Three strictly correlated electrons in a row of two Gaussian dots

On a continuous line, the density ρ is a sum of normalized peaks, with weights 1.25 for exp(−x²) and 1.75 for exp(−0.25(x − 2)²). Pairs at distance d repel with w = 1/d. V is the least mean repulsion of any plan, a joint distribution of the three positions with density ρ.

Bounds on the repulsion are rounded outwards (lower ones down, upper ones up), but the terms of a sum to the nearest. Gaps come from the printed numbers.

Let N(x) be the mean number to the left of x. For falling, convex w, Seidl's plan is optimal (Colombo, De Pascale and Di Marino): draw t uniformly from (0, 1), and put the electrons where N(x) = t, t + 1 and t + 2. It keeps the count in every interval as steady as whole numbers allow. Here the electrons' territories meet at x = 0.26 and 1.76.

To bound its energy, cut t into K equal slices. Since w is convex, a pair's mean repulsion in a slice is at least w at its mean distance (Jensen), and at most the chord of w there, drawn across all distances that the positions' ranges allow (w at the least, if they are unbounded). For K = 5, with the chords from unrounded positions:
t | ranges of the positions | mean positions | repulsion ≥ | ≤
0 to 0.2 | −∞ to −0.81, 0.26 to 0.50, 1.76 to 2.16 | −1.196, 0.379, 1.957 | 0.6349 + 0.3172 + 0.6337 ≥ 1.585 | 1.983
0.2 to 0.4 | −0.81 to −0.45, 0.50 to 0.75, 2.16 to 2.57 | −0.616, 0.621, 2.361 | 0.8084 + 0.3359 + 0.5747 ≥ 1.719 | 1.799
0.4 to 0.6 | −0.45 to −0.19, 0.75 to 1.05, 2.57 to 3.05 | −0.32, 0.89, 2.80 | 0.8264 + 0.3205 + 0.5236 ≥ 1.670 | 1.743
0.6 to 0.8 | −0.19 to 0.04, 1.05 to 1.39, 3.05 to 3.70 | −0.072, 1.212, 3.353 | 0.7788 + 0.2920 + 0.4671 ≥ 1.537 | 1.609
0.8 to 1 | 0.04 to 0.26, 1.39 to 1.76, 3.70 to ∞ | 0.153, 1.572, 4.391 | 0.7047 + 0.2360 + 0.3547 ≥ 1.295 | 1.544

Averaging over the slices, with the last upper bound standing for V in gap/V:
K | V ≥ | V ≤ | gap/V | time
1 | 1.52 | no bound | – | <0.01 s
2 | 1.54 | 2.70 | 74% | 0.01 s
5 | 1.5612 | 1.7356 | 11% | 0.02 s
20 | 1.5679 | 1.5842 | 1.0% | 0.05 s
100 | 1.56889 | 1.57043 | 0.098% | 0.3 s
500 | 1.569003 | 1.569198 | 0.012% | 1 s

The dual certificate is the Kantorovich potential u, whose slope at x is the leftward force from the other electrons when one is at x. With u(−∞) = 0, uncertified and from unrounded positions:
x | ρ | N(x) | the others | u′ | u
−1.5 | 0.097 | 0.033 | 0.3, 1.8 | 0.40 | 0.87
−1 | 0.31 | 0.128 | 0.4, 2.0 | 0.61 | 1.12
−0.5 | 0.65 | 0.367 | 0.7, 2.5 | 0.80 | 1.48
0 | 0.89 | 0.763 | 1.3, 3.6 | 0.65 | 1.86
0.5 | 0.83 | 1.203 | −0.8, 2.2 | −0.23 | 2.00
1 | 0.64 | 1.571 | −0.2, 3.0 | −0.41 | 1.82
1.5 | 0.54 | 1.862 | 0.1, 4.0 | −0.36 | 1.62
2 | 0.51 | 2.122 | −1.0, 0.4 | −0.50 | 1.41
2.5 | 0.47 | 2.367 | −0.5, 0.7 | −0.42 | 1.18
3 | 0.38 | 2.580 | −0.2, 1.0 | −0.35 | 0.98
3.5 | 0.28 | 2.747 | 0.0, 1.3 | −0.29 | 0.82
4 | 0.18 | 2.862 | 0.1, 1.5 | −0.23 | 0.70
4.5 | 0.10 | 2.933 | 0.2, 1.6 | −0.18 | 0.60
5 | 0.052 | 2.970 | 0.2, 1.7 | −0.14 | 0.52
5.5 | 0.023 | 2.988 | 0.3, 1.7 | −0.11 | 0.46

Moving the peaks, with their shapes fixed (K = 200):
centres | V ≥ | V ≤
0, 1 | 2.00380 | 2.00447
0, 1.5 | 1.79129 | 1.79198
0, 3 | 1.20777 | 1.20824
0, 4 | 0.98584 | 0.98626